Blume–Capel model on the checkerboard lattice, with J₁, J₂, J₂′, J₃, J₄ and D

The infinite checkerboard lattice consists of the integer points (x, y) with x + y odd, with metric R² = x² + y². Only symmetries that also keep the grid of points with x and y both even count. Each site has a spin S = 0 or ±1, and H = Σ J SᵢSⱼ + Σ D Sᵢ², counting each pair once, with couplings labelled by symmetry class.

class | R² | example | pairs per site
1 | 2 | (1,0) to (0,1) | 2
2 | 4 | (−1,0) to (1,0) | 1
2′ | 4 | (0,1) to (2,1) | 1
3 | 8 | (−1,0) to (1,2) | 2
4 | 10 | (3,0) to (0,1) | 4

Bound the ground-state energy per site, E₀, for (J₁, J₂, J₂′, J₃, J₄, D) = (6, −3, 1, 1, −1, 5), (20, 8, 11, −16, −19, 53), (4, 4, −1, 3, 1, −1) and (10, 10, 9, 5, 5, 2).

With spatial averages Q = ⟨S²⟩ and C = ⟨SᵢSⱼ⟩, the energy per site is E = 2J₁C₁ + J₂C₂ + J₂′C₂′ + 2J₃C₃ + 4J₄C₄ + DQ. An inequality that holds in every state of a small cluster can be averaged over all the cluster's symmetry images. That makes it a linear constraint on these moments in any configuration, periodic or not. Below, a, b, c, … are the values on a cluster's sites, in order, and brackets give the classes of their pairs. Each step adds a constraint that the last optimum violates, and minimizes E again. The steps were picked from a wider search, with the final certificate known.

For (6, −3, 1, 1, −1, 5), E = 5Q + 12C₁ − 3C₂ + C₂′ + 2C₃ − 4C₄. Term by term, E ≥ −22 at the moments (Q, C₁, C₂, C₂′, C₃, C₄) = (0, −1, 1, −1, −1, 1).
On the pair a (3,0), b (0,1) [in class 4], the integer N = a−b has ⟨N⟩ = 0 and ⟨N²⟩ = 2Q − 2C₄, so N(N−1) ≥ 0 gives L₁ = Q − C₄ ≥ 0. It was −1 at the last optimum; now linear programming gives E ≥ −18 at (0, −1, 1, −1, −1, 0).
On (−1,0), (1,0) [in class 2], (a−b)(a−b−1) ≥ 0 gives L₂ = Q − C₂ ≥ 0. It was −1; now E ≥ −17 at (1, −1, 1, −1, −1, 1).
On the straight row a (0,−1), b (1,0), c (2,1) [ab, bc in class 1; ac in 3], ab + ac + bc ≥ −1 in all 3³ states, so L₃ = 1 + 2C₁ + C₃ ≥ 0. It was −2; now E ≥ −13 at (1, −1, 1, −1, 1, 1).
On (1,0), (3,0), (0,1) [ac in 1; ab in 2; bc in 4], a² + b² − 2ab + ac − bc ≥ 0 in all 3³ states, so L₄ = 2Q + C₁ − 2C₂ − C₄ ≥ 0. It was −2; now E ≥ −10 at (1, −1, 0, −1, 1, 1).
On the sites of L₄, −ab + ac − bc ≥ −1 in all 3³ states, so L₅ = 1 + C₁ − C₂ − C₄ ≥ 0. It was −1; now E ≥ −29/3 at (1/3, −1, −1/3, −1, 1, 1/3).
On (1,0), (0,1) [in class 1], a² + b² + 2ab ≥ 0 in all 3² states, so L₆ = Q + C₁ ≥ 0. It was −2/3; now E ≥ −7 at (1, −1, −1, −1, 1, 1).
On the square a (1,0), b (0,1), c (2,1), d (1,2), add these lines, whose means follow the arrows:
  a² + b² + c² + d² → 4Q
  2(ab + ac + bd + cd) → 8C₁
  2(ad + bc) → 4C₂′
Over 3⁴ states the least sum is 0, so L₇ = Q + 2C₁ + C₂′ ≥ 0. It was −2; now E ≥ −5 at (1/2, −1/2, 0, 1/2, 0, 1/2).
On a (0,−1), b (1,0), c (3,0), d (0,1) [ab, bd in 1; ad, bc in 2; ac, cd in 4], 2b² + 2ab − ac + ad − 2bc + 2bd − cd ≥ −1 in all 3⁴ states, so L₈ = 1 + 2Q + 4C₁ − C₂ − 2C₄ ≥ 0. It was −1; now E ≥ −19/5 at (3/5, −1/5, 1/5, −1/5, −3/5, 3/5).
On a (0,−1), b (1,0), c (3,0), d (0,1), add:
  3b² + a² + c² + d² → 6Q
  4(ab + bd) → 8C₁
  2ad − 5bc → −3C₂
  −3(ac + cd) → −6C₄
Over 3⁴ states the least sum is −1, so L₉ = 1 + 6Q + 8C₁ − 3C₂ − 6C₄ ≥ 0. It was −6/5; now E ≥ −7/2 at (3/4, −1/2, 1/2, 1/4, 0, 0).
The certificate is E + 7/2 = 2L₃ + (1/2)L₄ + (1/2)L₅ + L₇ + (3/4)L₈ + (1/4)L₉, in which no term is negative. From above, a search of periodic cells suggests S = 0 where y ≡ 1, 5 mod 8; S = −1 for 0, 3, 6; otherwise S = +1 (8-site cell). Per cell SᵢSⱼ sums to −8 over 16, 4 over 8, 2 over 8, 0 over 16 and 0 over 32 pairs, which matches the optimum, so E₀ = −7/2.
Relative to the ordering energy (a uniformly random configuration’s energy minus this one’s), 10/3 + 7/2 = 41/6, the gap went 271%, 212%, 198%, 139%, 95%, 90%, 51%, 22%, 4.4%, 0, and dropping one constraint reopens it to 51% (L₃), 2.4% (L₄), 2.4% (L₅), 22% (L₇), 4.4% (L₈) or 4.4% (L₉). As C₃ = L₃ − (3/2)L₈ + (1/2)L₉, any configuration within ε of E₀ has −2ε ≤ C₃ ≤ 2ε.

For (20, 8, 11, −16, −19, 53), E = 53Q + 40C₁ + 8C₂ + 11C₂′ − 32C₃ − 76C₄. With L₁ to L₉, E ≥ −83 at (1, −1/2, −1, 0, 1, 1).
On (1,0), (−2,1), (1,2) [ac in 2′; ab, bc in 4], −ab + ac − bc ≥ −1 in all 3³ states, so L₁₀ = 1 + C₂′ − 2C₄ ≥ 0. It was −1; now E ≥ −72 at (1, −1/2, −1, 1, 1, 1).
On (0,−1), (3,0), (0,1) [ac in 2; ab, bc in 4], a² + 2b² + c² − 3ab + 2ac − 3bc ≥ 0 in all 3³ states, so L₁₁ = 2Q + C₂ − 3C₄ ≥ 0. It was −2; now E ≥ −45 at (12/13, −1/2, −3/13, 1/13, 1, 7/13).
On (−1,0), (1,2) [in class 3], (b−a)(b−a−1) ≥ 0 gives L₁₂ = Q − C₃ ≥ 0. It was −1/13; now E ≥ −404/9 at (1, −5/9, −1/3, 1/9, 1, 5/9).
On the rectangle a (0,−1), b (−1,0), c (2,1), d (1,2) [ab, cd in 1; ac, bd in 3; ad, bc in 4], N = a+b−c−d has ⟨N⟩ = 0 and ⟨N²⟩ = 4Q + 4C₁ − 4C₃ − 4C₄, so N(N−1) ≥ 0 gives L₁₃ = Q + C₁ − C₃ − C₄ ≥ 0. It was −10/9; now E ≥ −268/29 at (25/29, −13/29, −5/29, 1/29, −3/29, 15/29).
On a (1,0), b (−2,1), c (0,1), d (1,2) [ac, cd in 1; ad, bc in 2′; ab, bd in 4], a² + b² + d² − 2ab + ac + 2ad − bc − 2bd + cd ≥ 0 in all 3⁴ states, so L₁₄ = 3Q + 2C₁ + C₂′ − 4C₄ ≥ 0. It was −10/29; now E ≥ −9 at (1, −1/2, −1/2, 0, 0, 1/2).
On the sites of L₁₁, −ab + ac − bc ≥ −1 in all 3³ states, so L₁₅ = 1 + C₂ − 2C₄ ≥ 0. It was −1/2; now E ≥ −25/3 at (2/3, −1/6, −1/3, −1/3, 1/6, 1/3).
The certificate is E + 25/3 = (13/6)L₇ + 7L₁₀ + (20/3)L₁₁ + 32L₁₃ + (11/6)L₁₄ + (4/3)L₁₅. Take S = −1 where 2x + y ≡ 0, 5 mod 6; S = +1 for 2, 3; otherwise S = 0 (6-site cell). Per cell SᵢSⱼ sums to −2 over 12, −2 over 6, −2 over 6, 2 over 12 and 8 over 24 pairs, which matches the optimum, so E₀ = −25/3.
Relative to the ordering energy, 106/3 + 25/3 = 131/3, the gap went 171%, 146%, 84%, 84%, 2.1%, 1.5%, 0, and dropping one constraint reopens it to 5.0% (L₇), 22% (L₁₀), 7.6% (L₁₁), 66% (L₁₃), 1.8% (L₁₄) or 1.5% (L₁₅). For general couplings the multipliers are (J₁ + 4J₂ + 4J₂′ − J₃ + 8J₄ + D)/6 on L₇, J₂′ − J₁ − J₃ on L₁₀, (2J₂ + 2J₂′ + 4J₄ + 2D − 4J₁ − 2J₃)/3 on L₁₁, −2J₃ on L₁₃, (5J₁ − 4J₂ − 4J₂′ + 7J₃ − 8J₄ − D)/6 on L₁₄ and (4J₁ + J₂ − 2J₂′ + 2J₃ − 4J₄ − 2D)/3 on L₁₅. Varying J₂ alone, the proof holds for 19/4 ≤ J₂ ≤ 43/4.

For (4, 4, −1, 3, 1, −1), E = −Q + 8C₁ + 4C₂ − C₂′ + 6C₃ + 4C₄. With L₁ to L₁₅, E ≥ −16 at (1, 0, −1, 1, −1, −1).
On the sites of L₁₁, ab + ac + bc ≥ −1 in all 3³ states, so L₁₆ = 1 + C₂ + 2C₄ ≥ 0. It was −2; now E ≥ −12 at (1, 0, −1, 1, −1, 0).
The certificate is E + 12 = 4L₃ + 2L₁₆ + (1 − Q) + 2(1 + C₂) + (1 − C₂′) + 2(1 + C₃). Take S = −1 at (1,0), (0,1), (2,1), (1,2); otherwise S = +1, with periods (4,0), (0,4) (8-site 2×2 cell). Per cell SᵢSⱼ sums to 0 over 16, −8 over 8, 8 over 8, −16 over 16 and 0 over 32 pairs, which matches the optimum, so E₀ = −12.
Relative to the ordering energy, −2/3 + 12 = 34/3, the gap went 35%, 0, and dropping one constraint reopens it to 71% (L₃) or 35% (L₁₆). For general couplings the multipliers are J₁ on L₃, 2J₄ on L₁₆, −D on (1 − Q), J₂ − 2J₄ on (1 + C₂), −J₂′ on (1 − C₂′) and 2J₃ − J₁ on (1 + C₃). Varying J₂ alone, the proof holds for J₂ ≥ 2.

For (10, 10, 9, 5, 5, 2), E = 2Q + 20C₁ + 10C₂ + 9C₂′ + 10C₃ + 20C₄. With L₁ to L₁₆, E ≥ −27 at (1, 0, −1, −1, −1, 0).
On a (1,−2), b (0,−1), c (3,0), d (0,1), e (2,1), add:
  ab + ce → 2C₁
  bd → C₂
  de → C₂′
  ac + be → 2C₃
  ad + ae + bc + cd → 4C₄
Over 3⁵ states the least sum is −2, so L₁₇ = 2 + 2C₁ + C₂ + C₂′ + 2C₃ + 4C₄ ≥ 0. It was −2; now E ≥ −18 at (1, −1/2, −1, 0, 0, 0).
On a (0,−1), b (2,−1), c (−1,0), d (1,0), e (0,1), f (2,1), g (1,2), add:
  ac + ad + bd + ce + de + df + eg + fg → 8C₁
  ae + bf + cd → 3C₂
  ab + dg + ef → 3C₂′
  af + be + cg → 3C₃
  ag + bc + bg + cf → 4C₄
Over 3⁷ states the least sum is −3, so L₁₈ = 3 + 8C₁ + 3C₂ + 3C₂′ + 3C₃ + 4C₄ ≥ 0. It was −4; now E ≥ −115/9 at (1/9, 4/9, −31/45, −1, −13/45, −7/45).
On the sites of L₂, a² + b² + 2ab ≥ 0 in all 3² states, so L₁₉ = Q + C₂ ≥ 0. It was −26/45; now E ≥ −61/5 at (2/5, 3/10, −2/5, −1, 0, −3/10).
On the sites of L₁₀, ab + ac + bc ≥ −1 in all 3³ states, so L₂₀ = 1 + C₂′ + 2C₄ ≥ 0. It was −3/5; now E ≥ −47/4 at (1/4, 0, −1/4, −1/4, 0, −3/8).
On a (0,−1), b (2,−1), c (−1,0), d (1,0), e (0,1), f (2,1), g (−1,2), k (1,2), add:
  4(a² + b² + c² + f² + g² + k²) → 24Q
  8(ac + fk) + 4(ad + ce + df + ek) + 2de + bd + eg → 36C₁
  8(bf + gk) + 4(ae + cd) → 24C₂
  8(ab + cg) + 4(dk + ef) → 24C₂′
  8(af + ck) + 5(be + dg) → 26C₃
  12(ak + cf) + 8(ag + bc + bk + fg) → 56C₄
Over 3⁸ states the least sum is −10, so L₂₁ = 5 + 12Q + 18C₁ + 12C₂ + 12C₂′ + 13C₃ + 28C₄ ≥ 0. It was −17/2; now E ≥ −31/3 at (7/11, −17/33, 13/33, 13/33, 17/33, −23/33).
The certificate is E + 31/3 = (4/3)L₁₆ + (7/6)L₁₇ + (11/6)L₁₈ + (1/3)L₂₀ + (1/6)L₂₁. Take S = −1 where 11x − 5y ≡ 1, 3, 5, 7, 9, 15, 17, 19, 21, 23, 35, 37 mod 48; otherwise S = +1 (48-site cell). Per cell SᵢSⱼ sums to 8 over 96, −24 over 48, −24 over 48, 16 over 96 and −48 over 192 pairs, and the moments are (1, 1/12, −1/2, −1/2, 1/6, −1/4), so −31/3 ≤ E₀ ≤ −55/6. The gap, (7/6)·(1/2) + (11/6)·(1/6) + (1/6)·(5/3) = 7/6, comes from L₁₇ = 1/2, L₁₈ = 1/6 and L₂₁ = 5/3. The search did not close it.
Relative to the ordering energy, 4/3 + 55/6 = 21/2, the gap went 170%, 84%, 34%, 29%, 25%, 11%, and dropping one constraint widens it to 31% (L₁₆), 25% (L₁₇), 63% (L₁₈), 14% (L₂₀) or 25% (L₂₁). The simpler choice of S = −1 where x ≡ 0 mod 2; otherwise S = +1 (2-site cell) has moments (1, −1, 1, 1, 1, −1), so the certificate's nonzero term is L₂₁ = 8, and it lies (1/6)·8 = 4/3 above the lower bound.

The searches whose results were kept took 0.7 s.